Two-electron density-matrix bounds for the cyclopentadienyl radical (C₅H₅), (9e, 9o)

The model geometry is planar C2v, with these bond lengths in Å: C1–C2, C1–C5 1.42; C2–C3, C4–C5 1.37; C3–C4 1.46; C1–H1 1.08; C2–H2, C5–H5 1.07; C3–H3, C4–H4 1.07. Angles: C5–C1–C2 109°, H2–C2–C1 125°, H3–C3–C2 127°. H is the Coulomb Hamiltonian of 9 electrons in the 9 natural orbitals of a ²B₁ CASSCF/cc-pVDZ solution, with 13 inner orbitals (8 a₁, 5 b₂) kept full. This finite model is defined by its integrals in double precision, and its lower bounds say nothing about the continuum.

Orbitals (C2v labels; main atomic weights):
1 (a₁): σ(C2–H2, C5–H5); H2/H5 1s 43%, C2/C5 2p 37%
2 (b₂): σ(C2–H2, C5–H5); H2/H5 1s 45%, C2/C5 2p 41%
3 (b₁): π(C–C); C2/C5 2p 42%, C3/C4 2p 40%
4 (a₂): π(C2–C3, C4–C5); C2/C5 2p 65%, C3/C4 2p 34%
5 (b₁): π(C3–C4); C1 2p 51%, C3/C4 2p 44%
6 (a₂): π*(C–C); C3/C4 2p 65%, C2/C5 2p 34%
7 (b₁): π*(C–C); C2/C5 2p 55%, C1 2p 29%
8 (a₁): σ*(C2–H2, C5–H5); H2/H5 1s 54%, C2/C5 2p 21%
9 (b₂): σ*(C2–H2, C5–H5); H2/H5 1s 53%, C2/C5 2p 27%

The determinant Φ with occupations |222210000⟩ and unpaired spins up lies at −192.1902 hartree. E is H's lowest doublet eigenvalue, in millihartree (mEh) from there, and −E will be called the correlation energy. How closely does each positivity condition bound E, and what does it forbid?

Energy bounds are rounded outwards (lower ones down, upper ones up). The gaps and percentages that follow come from the printed numbers, and are rounded down where marked ≥.

⟨H⟩ is linear in the one- and two-electron density matrices (the moments), so its minimum under conditions that every state obeys is a lower bound, here certified in interval arithmetic. The minimizing moments are called the optimum. With annihilators a, occupations n = a†a and their total N, ⟨B†B⟩ ≥ 0 for any linear combination B of monomials aa (D), a†a† (Q) or a†a (G). For aaa (T1) or a†aa (T2), the three-electron terms cancel in ⟨B†B + BB†⟩ ≥ 0. With S_z = S = 1/2, the sum rules are ⟨X(N↑ − 5)⟩ = ⟨X(N↓ − 4)⟩ = ⟨XS₊⟩ = 0 for X = 1 or a†a. They fix 10 ↑↑, 20 ↑↓ and 6 ↓↓ electron pairs, and 6, 20 and 10 hole pairs. The 1,263 distinct moments fill blocks of these sizes.
operators | A₁ | A₂ | B₁ | B₂
D, Q, ΔS_z = 0 | 21 | 20 | 20 | 20
D, Q, ΔS_z = ±1 | 6 | 10 | 10 | 10
G, ΔS_z = 0 | 42 | 40 | 40 | 40
G, ΔS_z = ±1 | 21 | 20 | 20 | 20
T1, ΔS_z = ±1/2 | 82 | 82 | 78 | 82
T1, ΔS_z = ±3/2 | 22 | 22 | 18 | 22
T2, ΔS_z = ±1/2 | 264 | 264 | 261 | 264
T2, ΔS_z = ±3/2 | 82 | 82 | 78 | 82

H couples Φ by V = 84 mEh to a function with occupations |221210100⟩ that lies Δ = 610 above it, so those two alone reach about Δ/2 − √(V² + Δ²/4) = −11. Full CI (2,220 ²B₁ functions) gives a state Ψ with the leading weights |222210000⟩ 0.884, |221210100⟩ 0.018, |222111000⟩ 0.015, |221111100⟩ 0.015, |221121000⟩ 0.011, |222010200⟩ 0.0093 and occupations 1.982, 1.982, 1.938, 1.898, 1.013, 0.078, 0.074, 0.018, 0.018. Ψ proves E ≤ −97.258 and is numerically exact, so a lower bound's gap to that is its own slack. Among cheaper upper bounds, CISD (119 functions) gives −89.6, CISDT (539 functions) gives −93.3 and CISDTQ (1,299 functions) gives −97.059, with excitations counted by orbital occupations.

In the ladder, Pauli caps each spin orbital at one electron. An eigenvalue is the least value of a condition's mean square over B with coefficients of norm 1, and the last column has those below −10⁻⁵ of the next two conditions, at each optimum.
conditions | E ≥ | gap | gap over −E | seconds | eigenvalues
D | −7102 | 7004.742 | 7202% | 0.8 | Q −3.5, G −16
D+Pauli | −4302 | 4204.742 | 4323% | 0.8 | Q −1.0, G −6.6
DQ | −1065 | 967.742 | 995% | 0.8 | G −2.9, T1 −0.50
DG | −116.51 | 19.252 | 20% | 0.9 | Q −0.025, T1 −0.026
DQG | −110.06 | 12.802 | 13% | 1.0 | T1 −0.015, T2 −0.024
DQG+T1 | −99.81 | 2.552 | 2.6% | 2.1 | T2 −0.0054
DQG+T2 | −97.516 | 0.258 | 0.27% | 17 | T1 −0.00018
DQG+T1+T2 | −97.507 | 0.249 | 0.26% | 18 | –

D alone lets orbital 1 [σ(C2–H2, C5–H5)] hold 4.40 electrons, and Pauli closes 40% of the D gap.

The D+Pauli optimum violates Q, for example on orbitals 1, 2 [σ(C2–H2, C5–H5)]. For B = a†₁↓a†₂↓, B†B = (1−n₁↓)(1−n₂↓) = 1 − n₁↓ − n₂↓ + n₁↓n₂↓ has the rounded mean 0.000 in Ψ, but −0.971 in that optimum. In all, Q closes 77% of the D+Pauli gap. Imposing this inequality alone gives E ≥ −4293, or 0.3% of the gain from Q. All of Q on these 2 orbitals gives E ≥ −3283, or 31% of that gain.

The DQ optimum violates G, for example on orbitals 3 [π(C–C)], 5 [π(C3–C4)] and 7 [π*(C–C)]. Take B₁ = a†₅↓a₇↓ and B₂ = a†₅↓a₃↓.
rounded mean of | Ψ | DQ
B₁†B₁ = (1−n₅↓)n₇↓ = n₇↓ − n₅↓n₇↓ | 0.026 | −0.103
B₂†B₂ = n₃↓(1−n₅↓) = n₃↓ − n₃↓n₅↓ | 0.939 | −0.151
B₁†B₂ = (1 − n₅↓)a†₇↓a₃↓ | 0.060 | 0.618
The last column's −0.151 for B₂ is already impossible, and the cross term makes it worse. For B = B₁ − B₂, ⟨B†B⟩ = −0.103 − 0.151 − 2×0.618 = −1.490, against 0.845 in Ψ. In all, G closes 99% of the DQ gap. Imposing this 2×2 block alone gives E ≥ −1048, or 1.8% of the gain from G. All of G on these 3 orbitals gives E ≥ −1005, or 6.3% of that gain.

The DG optimum violates Q, for example on orbitals 3 [π(C–C)], 5 [π(C3–C4)] and 7 [π*(C–C)]. Take B₁ = a†₅↑a†₇↑ and B₂ = a†₃↑a†₇↑.
rounded mean of | Ψ | DG
B₁†B₁ = (1−n₅↑)(1−n₇↑) = 1 − n₅↑ − n₇↑ + n₅↑n₇↑ | 0.012 | 0.008
B₂†B₂ = (1−n₃↑)(1−n₇↑) = 1 − n₃↑ − n₇↑ + n₃↑n₇↑ | 0.009 | 0.005
B₁†B₂ = −(1 − n₇↑)a†₃↑a₅↑ | −0.006 | −0.012
In the last column the cross term's size exceeds the Cauchy–Schwarz limit √(0.008×0.005) = 0.006. For B = B₁ + B₂, ⟨B†B⟩ = 0.008 + 0.005 − 2×0.012 = −0.011, against 0.009 in Ψ. In all, Q closes 34% of the DG gap. Imposing this 2×2 block alone gives E ≥ −116.27, or 3.7% of the gain from Q. All of Q on these 3 orbitals gives E ≥ −115.82, or 11% of that gain.

The DQG optimum violates T1, for example on orbitals 3 [π(C–C)], 4 [π(C2–C3, C4–C5)], 5 [π(C3–C4)] and 6, 7 [π*(C–C)]. Take B₁ = a₇↓a₅↓a₄↓ and B₂ = a₆↓a₅↓a₃↓ (braces are anticommutators).
rounded mean of | Ψ | DQG
{B₁†, B₁} = n₄↓n₅↓n₇↓ + (1−n₄↓)(1−n₅↓)(1−n₇↓) = 1 − n₄↓ − n₅↓ − n₇↓ + n₄↓n₅↓ + n₄↓n₇↓ + n₅↓n₇↓ | 0.017 | 0.022
{B₂†, B₂} = n₃↓n₅↓n₆↓ + (1−n₃↓)(1−n₅↓)(1−n₆↓) | 0.011 | −0.001
{B₁†, B₂} = [n₅↓ + (1−n₅↓)]a†₄↓a†₇↓a₆↓a₃↓ = a†₄↓a†₇↓a₆↓a₃↓ | 0.012 | 0.011
The last column's −0.001 for B₂ is already impossible, and the cross term makes it worse. For B = B₁ − 2B₂, ⟨B†B + BB†⟩ = 0.022 − 4×0.001 − 4×0.011 = −0.026, against 0.013 in Ψ. In all, T1 closes 80% of the DQG gap. Imposing this 2×2 block alone gives E ≥ −109.90, or 1.6% of the gain from T1. All of T1 on these 5 orbitals gives E ≥ −105.23, or 47% of that gain.

The DQG optimum violates T2, for example on orbitals 3 [π(C–C)], 4 [π(C2–C3, C4–C5)], 5 [π(C3–C4)] and 6 [π*(C–C)]. Take B₁ = a†₅↑a₆↓a₃↓ and B₂ = a†₄↑a₅↓a₃↓.
rounded mean of | Ψ | DQG
{B₁†, B₁} = n₃↓(1−n₅↑)n₆↓ + (1−n₃↓)n₅↑(1−n₆↓) = n₅↑ − n₃↓n₅↑ + n₃↓n₆↓ − n₅↑n₆↓ | 0.0199 | 0.0142
{B₂†, B₂} = n₃↓(1−n₄↑)n₅↓ + (1−n₃↓)n₄↑(1−n₅↓) | 0.0164 | 0.0025
{B₁†, B₂} = −[n₃↓ + (1−n₃↓)]a†₄↑a†₆↓a₅↓a₅↑ = −a†₄↑a†₆↓a₅↓a₅↑ | 0.0056 | 0.0096
In the last column the cross term's size exceeds the Cauchy–Schwarz limit √(0.0142×0.0025) = 0.0060. For B = B₁ − 2B₂, ⟨B†B + BB†⟩ = 0.0142 + 4×0.0025 − 4×0.0096 = −0.0142, against 0.0631 in Ψ. In all, T2 closes 98% of the DQG gap. Imposing this 2×2 block alone gains next to nothing. All of T2 on these 4 orbitals gives E ≥ −108.70, or 11% of the gain from T2.

The DQG+T1 optimum violates T2, for example on orbitals 1, 2 [σ(C2–H2, C5–H5)], 3 [π(C–C)] and 4 [π(C2–C3, C4–C5)]. Take B₁ = a†₁↑a₃↓a₂↓, B₂ = a†₂↑a₃↓a₁↓, B₃ = a†₂↑a₄↓a₂↓ and B₄ = a†₁↑a₄↓a₁↓.
rounded mean of | Ψ | DQG+T1
{B₁†, B₁} = (1−n₁↑)n₂↓n₃↓ + n₁↑(1−n₂↓)(1−n₃↓) = n₁↑ − n₁↑n₂↓ − n₁↑n₃↓ + n₂↓n₃↓ | 0.004763 | 0.003714
{B₂†, B₂} = n₁↓(1−n₂↑)n₃↓ + (1−n₁↓)n₂↑(1−n₃↓) | 0.004889 | 0.003605
{B₃†, B₃} = (1−n₂↑)n₂↓n₄↓ + n₂↑(1−n₂↓)(1−n₄↓) | 0.004391 | 0.002727
{B₄†, B₄} = (1−n₁↑)n₁↓n₄↓ + n₁↑(1−n₁↓)(1−n₄↓) | 0.004472 | 0.002520
{B₁†, B₂} = −[n₃↓ + (1−n₃↓)]a†₂↑a†₂↓a₁↓a₁↑ = −a†₂↑a†₂↓a₁↓a₁↑ | −0.003885 | −0.002138
{B₁†, B₃} = −[n₂↓ + (1−n₂↓)]a†₂↑a†₃↓a₄↓a₁↑ = −a†₂↑a†₃↓a₄↓a₁↑ | 0.000517 | 0.000689
{B₁†, B₄} = [(1−n₁↑) + n₁↑]a†₂↓a†₃↓a₄↓a₁↓ = a†₂↓a†₃↓a₄↓a₁↓ | −0.000041 | −0.000045
{B₂†, B₃} = [(1−n₂↑) + n₂↑]a†₁↓a†₃↓a₄↓a₂↓ = a†₁↓a†₃↓a₄↓a₂↓ | −0.000034 | −0.000034
{B₂†, B₄} = −[n₁↓ + (1−n₁↓)]a†₁↑a†₃↓a₄↓a₂↑ = −a†₁↑a†₃↓a₄↓a₂↑ | 0.000507 | 0.000712
{B₃†, B₄} = [n₄↓ + (1−n₄↓)]a†₁↑a†₂↓a₂↑a₁↓ = a†₁↑a†₂↓a₂↑a₁↓ | −0.003868 | −0.002406
For B = B₁ + B₂ − 2B₃ − 2B₄, the last column gives ⟨B†B + BB†⟩ = 0.003714 + 0.003605 + 4×0.002727 + 4×0.002520 − 2×0.002138 − 4×0.000689 + 4×0.000045 + 4×0.000034 − 4×0.000712 − 8×0.002406 = −0.000505, against 0.002594 in Ψ. In all, T2 closes 90% of the DQG+T1 gap. Imposing this 4×4 block alone gains next to nothing. All of T2 on these 4 orbitals gains next to nothing.

The optima's moments, here and above, are uncertified. In this selection, n with no arrow counts both spins, and S is an orbital's spin.
rounded mean of | Ψ | DQG+T1+T2 | DQG+T1 | DQG | DQ
n₁ | 1.982 | 1.982 | 1.981 | 1.979 | 1.020
n₂ | 1.982 | 1.982 | 1.980 | 1.979 | 1.019
n₃ | 1.938 | 1.937 | 1.938 | 1.931 | 1.238
n₄ | 1.898 | 1.896 | 1.882 | 1.828 | 0.943
n₅ | 1.013 | 1.014 | 1.025 | 1.065 | 1.133
n₆ | 0.078 | 0.079 | 0.081 | 0.087 | 0.692
n₇ | 0.074 | 0.075 | 0.077 | 0.090 | 0.995
n₈ | 0.018 | 0.018 | 0.018 | 0.020 | 0.981
n₉ | 0.018 | 0.018 | 0.019 | 0.021 | 0.979
a†₆↑a†₆↓a₄↓a₄↑ | −0.097 | −0.097 | −0.097 | −0.092 | −0.003
a†₇↑a†₇↓a₄↓a₄↑ | −0.093 | −0.093 | −0.092 | −0.107 | 0.027
a†₇↑a†₇↓a₃↓a₃↑ | −0.054 | −0.054 | −0.056 | −0.060 | 0.137
S₃·S₄ | −0.017 | −0.017 | −0.016 | −0.017 | −0.026
S₅·S₇ | −0.010 | −0.010 | −0.012 | −0.016 | 0.238

So −97.507 ≤ E ≤ −97.258. CISD provably holds at least 89.6/110.06 ≥ 81.4% of the correlation energy by DQG, and 89.6/97.507 ≥ 91.8% by DQG+T1+T2.